Exactly solvable pieces for the spin-1 Heisenberg model on a partly triangle-decorated hexaboride net, J = (1/2, 1, 3/4)

Spins 1 sit on the infinite hexaboride net with an extra site joined to both ends of each bond of one kind. Its 3D cell has nine sites (A1 to A6, B1 to B3), and A6(1,0,0) is A6 shifted by (1,0,0) cells. Each cell's 21 bonds form three symmetry classes:
class 1, J₁ = 1/2: A1–A2, A1–A3, A1–A4, A1–A5, A2–A3, A2–A5, A2–A6, A3–A4, A3–A6, A4–A5, A4–A6, A5–A6 (original bonds, making octahedra)
class 2, J₂ = 1: A1–A6(1,0,0), A2–A4(0,0,1), A3–A5(0,1,0) (original bonds, making dimers)
class 3, J₃ = 3/4: A1–B3(1,0,0), A2–B1, A3–B2, A4–B1(0,0,−1), A5–B2(0,−1,0), A6–B3 (making three-site paths)
H = Σ J Sᵢ·Sⱼ counts each bond once, with ħ = 1. Bound the ground-state energy per site, e.

Decimal bounds are rounded outwards (lower ones down, upper ones up). Gaps and percentages come from the printed numbers.

Let cₖ be the mean of ⟨S·S⟩ over class k. The classes have 4/3, 1/3 and 2/3 bonds per site, so e = (2/3)c₁ + (1/3)c₂ + (1/2)c₃. An operator inequality on a small piece, averaged over its symmetry copies, constrains c₁, c₂ and c₃ in any state. Minimizing e under such constraints gives a lower bound. A piece's sites are numbered as listed, and a sum of spins shares its letter with its quantum number.

Single bonds allow −2 ≤ c₁, c₂, c₃ ≤ 1, so e ≥ −3, with the optimum c = (−2, −2, −2).

Stars.
(a) On the two-arm star {B1, A2, A4(0,0,1)}, K = S₂+S₃ and T = S₁+K give S₁·K = (1/2)T(T+1) − (1/2)K(K+1) − 1, with minimum −3 at (K, T) = (2, 1) (next −2 at (1, 0), then −1 at (1, 1) and (2, 2)). Its two bonds of class 3 give 2c₃ ≥ −3, which the last optimum's −4 violates.
(b) On the four-arm star {A1, A2, A3, A6(1,0,0), B3(1,0,0)}, K = S₂+S₃+S₄+S₅ and T = S₁+K give S₁·K = (1/2)T(T+1) − (1/2)K(K+1) − 1, with minimum −5 at (K, T) = (4, 3) (next −4 at (3, 2), then −3 at (2, 1)). Its bonds 1–2, 1–3 (class 1), 1–4 (class 2) and 1–5 (class 3) give 2c₁ + c₂ + c₃ ≥ −5, which the last optimum's −8 violates.
By (a) and (b), e = (1/12)(2c₃) + (1/3)(2c₁ + c₂ + c₃) ≥ −1/4 − 5/3 = −23/12, now at c = (−1, −3/2, −3/2).

Simplices.
(c) On the triangle {A1, A6(1,0,0), B3(1,0,0)}, T = S₁+S₂+S₃ gives S₁·S₂ + S₁·S₃ + S₂·S₃ = (1/2)T(T+1) − 3, with minimum −3 at T = 0 (next −2 at 1, then 0 at 2). Its bonds 1–2 (class 2) and 1–3, 2–3 (class 3) give c₂ + 2c₃ ≥ −3, which the last optimum's −9/2 violates.
(d) The triangle {A1, A2, A5} has the levels of (c). Its three bonds of class 1 give 3c₁ ≥ −3, which the last optimum's −3 just meets.
The new optimum also rests on a piece of an earlier kind.
(e) On the five-arm star {A1, A2, A3, A4, A5, A6(1,0,0)}, K = S₂+…+S₆ and T = S₁+K give S₁·K = (1/2)T(T+1) − (1/2)K(K+1) − 1, with minimum −6 at (K, T) = (5, 4) (next −5 at (4, 3), then −4 at (3, 2)). Its bonds 1–2, 1–3, 1–4, 1–5 (class 1) and 1–6 (class 2) give 4c₁ + c₂ ≥ −6, which the last optimum's −11/2 satisfies.
By (e), (c) and (d), e = (1/12)(4c₁ + c₂) + (1/4)(c₂ + 2c₃) + (1/9)(3c₁) ≥ −1/2 − 3/4 − 1/3 = −19/12, now at c = (−1, −2, −1/2).

Complete multipartite pieces gain nothing, as c = (−1, −2, −1/2) still satisfies the one inequality kept for these pieces: 8c₁ ≥ −10, from equal weights on the complete bipartite graph of 2 + 4 sites {A1, A6, A2, A3, A4, A5}.

Pieces with weighted inner bonds.
(f) On the triangle {B1, A2, A4(0,0,1)}, K = S₂+S₃ and T = S₁+K give S₁·K + 2S₂·S₃ = (1/2)T(T+1) + (1/2)K(K+1) − 5, with minimum −4 at (K, T) = (0, 1) and (1, 0) (next −3 at (1, 1), then −1 at (1, 2) and (2, 1)). Its bonds 2–3 (class 2) and 1–2, 1–3 (class 3), counted with their weights, give 2c₂ + 2c₃ ≥ −4, which the last optimum's −5 violates.
(g) On the 7-site piece {A1, A6(1,0,0), B3(1,0,0), A2, A4, A3, A5}, K = S₂+S₃, L = S₄+S₅, M = S₆+S₇, N = L+M, P = K+N and T = S₁+P give 3S₁·P + L·M + 3S₂·S₃ = (3/2)T(T+1) − (3/2)P(P+1) + (1/2)N(N+1) − (1/2)M(M+1) − (1/2)L(L+1) + (3/2)K(K+1) − 9, with minimum −18 at (K, L, M, N, P, T) = (0, 2, 2, 2, 2, 1), (0, 2, 2, 3, 3, 2), (1, 2, 2, 2, 3, 2) and (1, 2, 2, 3, 4, 3) (next −17). Its eight class-1, one class-2 and two class-3 bonds, counted with their weights, give 16c₁ + 3c₂ + 6c₃ ≥ −18, which the last optimum's −25 violates.
By (c), (f) and (g), e = (1/24)(c₂ + 2c₃) + (1/12)(2c₂ + 2c₃) + (1/24)(16c₁ + 3c₂ + 6c₃) ≥ −1/8 − 1/3 − 3/4 = −29/24, now at c = (−9/16, −1, −1).

Trial states give upper bounds.
Point the spins in a plane, with A1 at 0°, A2 at 120°, A3 at 240°, A4 at 120°, A5 at 240°, A6 at 0°, B1 at 0°, B2 at 120°, B3 at 105°, and turn them by 135°, 135° and 135° per cell along the three axes. Then c₁ = cos 120°, c₂ = cos 135° and c₃ = (1/2)cos 105° + (1/2)cos 120°, so e ≤ −0.7587.
Or isolate the triangles {B3(1,0,0), A1, A6(1,0,0)}, {B1, A2, A4(0,0,1)} and {B2, A3, A5(0,1,0)}, repeated in every cell. Rotation-averaged ground states make all other bonds vanish. On {B3(1,0,0), A1, A6(1,0,0)}, K = S₂+S₃ and T = S₁+K give (3/4)S₁·K + S₂·S₃ = (3/8)T(T+1) + (1/8)K(K+1) − 11/4, with minimum −5/2 at (K, T) = (1, 0). So e ≤ (−3 × 5/2)/9 = −5/6 < −0.8333.

Each row keeps the pieces above it, except in the last column. Gaps run from the exact fractions above to the −5/6 of the product of pieces, relative to its magnitude.
pieces added | inequalities kept for these pieces (the strongest for each left side) | e ≥ | gap | e ≥ from these and single bonds
single bonds | 6 | −3.0000 | 260% | −3.0000
stars | 14 | −1.9167 | 130% | −1.9167
simplices | 2 | −1.5834 | 90% | −1.5834
complete multipartite pieces | 1 | −1.5834 | 90% | −2.5000
pieces with weighted inner bonds | 83 | −1.2084 | 45% | −1.2084
The last column also rests on:
  c₂ + 3c₃ ≥ −4, from weights 2 (2–3) and 1 (1–2, 1–3) on the triangle {A1, A6(1,0,0), B3(1,0,0)}
  for simplices, e = (1/12)c₂ + (1/4)(c₂ + 2c₃) + (2/9)(3c₁) ≥ −1/6 − 3/4 − 2/3 = −19/12
  for complete multipartite pieces, e = (1/3)c₂ + (1/2)c₃ + (1/12)(8c₁) ≥ −2/3 − 1 − 5/6 = −5/2
  for pieces with weighted inner bonds, e = (1/48)(c₂ + 3c₃) + (3/32)(2c₂ + 2c₃) + (1/24)(16c₁ + 3c₂ + 6c₃) ≥ −1/12 − 3/8 − 3/4 = −29/24
Of the inequalities kept in all rows together, 91 aren't printed above, as no bound in the table needs them.

So −1.2084 ≤ e ≤ −0.8333. The product of pieces, with c = (0, −1, −1), leaves slack 0 in (c), 0 in (f) and 9 in (g). Multiplied by 1/24, 1/12 and 1/24, that is 0%, 0% and 100% of the gap of 3/8. With e ≤ −5/6, single bonds and the lettered inequalities force −1.000 ≤ c₁ ≤ 0.000; c₃ ≥ −1.500.

Varying J₁ alone also uses:
  12c₁ ≥ −9, from weights 2 (1–2, 1–3, 1–4, 1–5) and 1 (2–4, 2–5, 3–4, 3–5) on the square pyramid {A1, A2, A4, A3, A5}
  32c₁ + 6c₂ + 9c₃ ≥ −33, from weights 6 (1–2, 1–3, 1–4, 1–5, 1–6, 1–7), 3 (2–3) and 2 (4–6, 4–7, 5–6, 5–7) on the 7-site piece {A1, A6(1,0,0), B3(1,0,0), A2, A4, A3, A5}
The bound is then a broken line:
J₁ | optimal c | e ≥
0 to 4/3 | (−9/16, −1, −1) | −5/6 − (3/4)J₁
4/3 to 2 | (−3/4, 0, −1) | −1/2 − J₁